Relaxation rate of a birth–death process with division

A count n = 0, 1, 2, … rises by one at rate b(n) = 16 + 2n (inflow + division) and falls by one at rate d(n) = 4n + 0.2n(n − 1) + 0.05n(n − 1)(n − 2) (decay + pairwise competition + three-body loss). Bound the generator's gap Δ, with no cut-off on n.

Bounds are rounded outwards (lower ones down, upper ones up), and the constant B in Hardy's inequality is rounded up. Percentages come from the printed bounds.

For any observable f, the differences f(n+1) − f(n) decay under a tridiagonal matrix whose row n is −d(n), a(n) = b(n) + d(n+1), −b(n+1). Constants drop out, so its lowest level is Δ. A positive trial vector with successive ratios v(n) gives Chen's Barta-type bound Δ ≥ inf κ(n), κ = a(n) − d(n)/v(n−1) − b(n+1)v(n).
With v = 1, κ = 0.15n² + 0.25n + 2, and runs 2, 2.4, 3.1, 4.1, 5.4, 7, …. Its least value is at n = 0, so Δ ≥ 2.

From π(n+1)/π(n) = b(n)/d(n+1), the equilibrium π runs 0.0138, 0.0553, 0.1186, 0.1757, 0.1972, 0.1753, 0.1266, 0.0756, 0.0378, 0.0160, 0.0058, …, with median 4. Hardy's inequality gives Δ ≥ 1/(4B), where B is the largest product of a tail's probability and the resistance Σ1/(πb) between it and the median. From the unrounded π, the largest on each side are 0.188 × 0.680 for n ≤ 2 and 0.264 × 0.431 for n ≥ 6. So Δ ≥ 1/(4 × 0.128) ≥ 1.95.

To force κ ≥ x, take p(n) = b(n+1)v(n) from the pivots p(n) = a(n) − x − b(n)d(n)/p(n−1):
n | b | d | a | p at x = 5.5, rounded down | at 5.6, up
0 | 16 | 0 | 20 | 14.5 | 14.4
1 | 18 | 4 | 26.4 | 15.93 | 15.8
2 | 20 | 8.4 | 33.5 | 17.45 | 17.27
3 | 22 | 13.5 | 41.6 | 19.07 | 18.81
4 | 24 | 19.6 | 51 | 20.83 | 20.4
5 | 26 | 27 | 62 | 22.79 | 21.99
6 | 28 | 36 | 74.9 | 25.17 | 23.47
7 | 30 | 46.9 | 90 | 28.6 | 24.46
8 | 32 | 60 | 107.6 | 34.96 | 23.51
9 | 34 | 75.6 | 128 | – | 13.07
10 | 36 | 94 | 151.5 | – | −113
As p(8) ≥ b(9), continue with v = 1. Then κ(9 + j) − 5.5 ≥ 0.15j² + 2.95j + 10.9 ≥ 0, so Δ ≥ 5.5. The pivot −113 shows that a finite block has a level at or below 5.6, so Δ ≤ 5.6.

The same two tests, with x optimized:
pivots kept | tail v | Δ ≥ | Δ ≤ | width over the best upper bound | seconds
2 | 1 | 2.32 | 14.2 | 213% | 0.03
4 | 1 | 3.45 | 8.98 | 99% | 0.04
6 | 1 | 4.73 | 6.77 | 37% | 0.05
9 | 1 | 5.515 | 5.69 | 3.1% | 0.05
11 | 1 | 5.5644 | 5.581 | 0.30% | 0.04
13 | 1 | 5.56819 | 5.56905 | 0.015% | 0.04
15 | 1 | 5.56835 | 5.56839 | <0.001% | 0.04

So 5.56835 ≤ Δ ≤ 5.56839, a width of under 0.001% of the upper bound. Hardy reaches 35% of that bound, and v = 1 reaches 36%. The test function n has ⟨b⟩/Var n ≈ 24.6/3.98, about 1.11 times that bound (uncertified).